The lowest band of a hard-walled channel in a uniform magnetic field

H = −∂²/∂x² + (−i∂/∂y − A(x))² acts in the continuum strip, with ψ = 0 at x = 0 and ψ = 0 at x = 4. The field B = A′ is 1 for 0 < x < 4, and A(0) = 0. Enclose E, the bottom of the spectrum.

Bounds are rounded outwards (lower ones down, upper ones up), and the least values of G and the parabolas' minima are rounded down. Gaps come from the printed numbers.

Here A = x. For ψ = e^(iky)f(x), the potential for f is (A − k)², with lowest level E(k). The commutator of the two velocities gives H ≥ B ≥ 1. Keeping some kinetic energy, H ≥ −0.36∂²/∂x² + 0.8B, a potential with steps 0.8 whose spectrum starts above 1.022.

From above, take f = 4x − x² on 0 < x < 4.
x | ∫f² | ∫f′² | ∫Af² | ∫A²f²
0 to 4 | 512/15 | 64/3 | 1024/15 | 16384/105
The best k is ⟨A⟩ ≈ 2.0000, with energy 0.6250 + 4.5714 − 4.0000, so E ≤ 1.197.

At k = 2, for any continuous F, expanding ∫(f′ + Ff)² ≥ 0 bounds E(k) by the least of G = F′ − F² + (A − 2)².
x | F | G | least
0 to 4 | −2 + x | 1 | 1.000
So E(2) ≥ 1.000, against an uncertified estimate of 1.075. That is weaker than the commutator bound.

A ranges from 0 to 4, and beyond those k the potential only rises. In between, E(k) − k² is a minimum of functions linear in k, so it's concave and lies above its chords. Fine step potentials bound E(k) at each node:
k | E(k) ≥ | parabola below E back to the last node (rounded) | its minimum
0 | 2.999 | – | –
1.5 | 1.164 | k² − 2.7233k + 2.9990 | 1.144 at 1.36
1.8 | 1.088 | k² − 3.5533k + 4.2440 | 1.087 at 1.78
1.93 | 1.076 | k² − 3.8223k + 4.7282 | 1.075 at 1.91
2 | 1.074 | k² − 3.9586k + 4.9911 | 1.073 at 1.979
2.07 | 1.076 | k² − 4.0414k + 5.1569 | 1.073 at 2.021
2.2 | 1.088 | k² − 4.1777k + 5.4389 | 1.075 at 2.09
2.5 | 1.164 | k² − 4.4467k + 6.0307 | 1.087 at 2.22
4 | 2.999 | k² − 5.2767k + 8.1057 | 1.144 at 2.64
The weakest stretch, 1.93 to 2, gives E ≥ 1.073.

Finite elements at k = 2 give E ≤ 1.07496. Adding nodes where the bound is weakest, with each E(k) bounded to five places:
nodes | weakest k | lower | gap/max abs(B) | seconds
2 | 2.00 | −1.1 | 2.2 | 0.07
4 | 2.52 | 0.80 | 0.27 | 0.09
7 | 1.93 | 1.0706 | 0.0044 | 0.2
11 | 1.99 | 1.07484 | 1.2e-4 | 0.3
With 11 nodes, the parabolas stay above the unrounded upper bound outside [1.93, 2.07], so any minimizing k lies there.

At k = 2, ⟨x⟩ ≈ 2.00, ⟨(A − k)²⟩ ≈ 0.403 and E″ ≈ 0.69 (uncertified).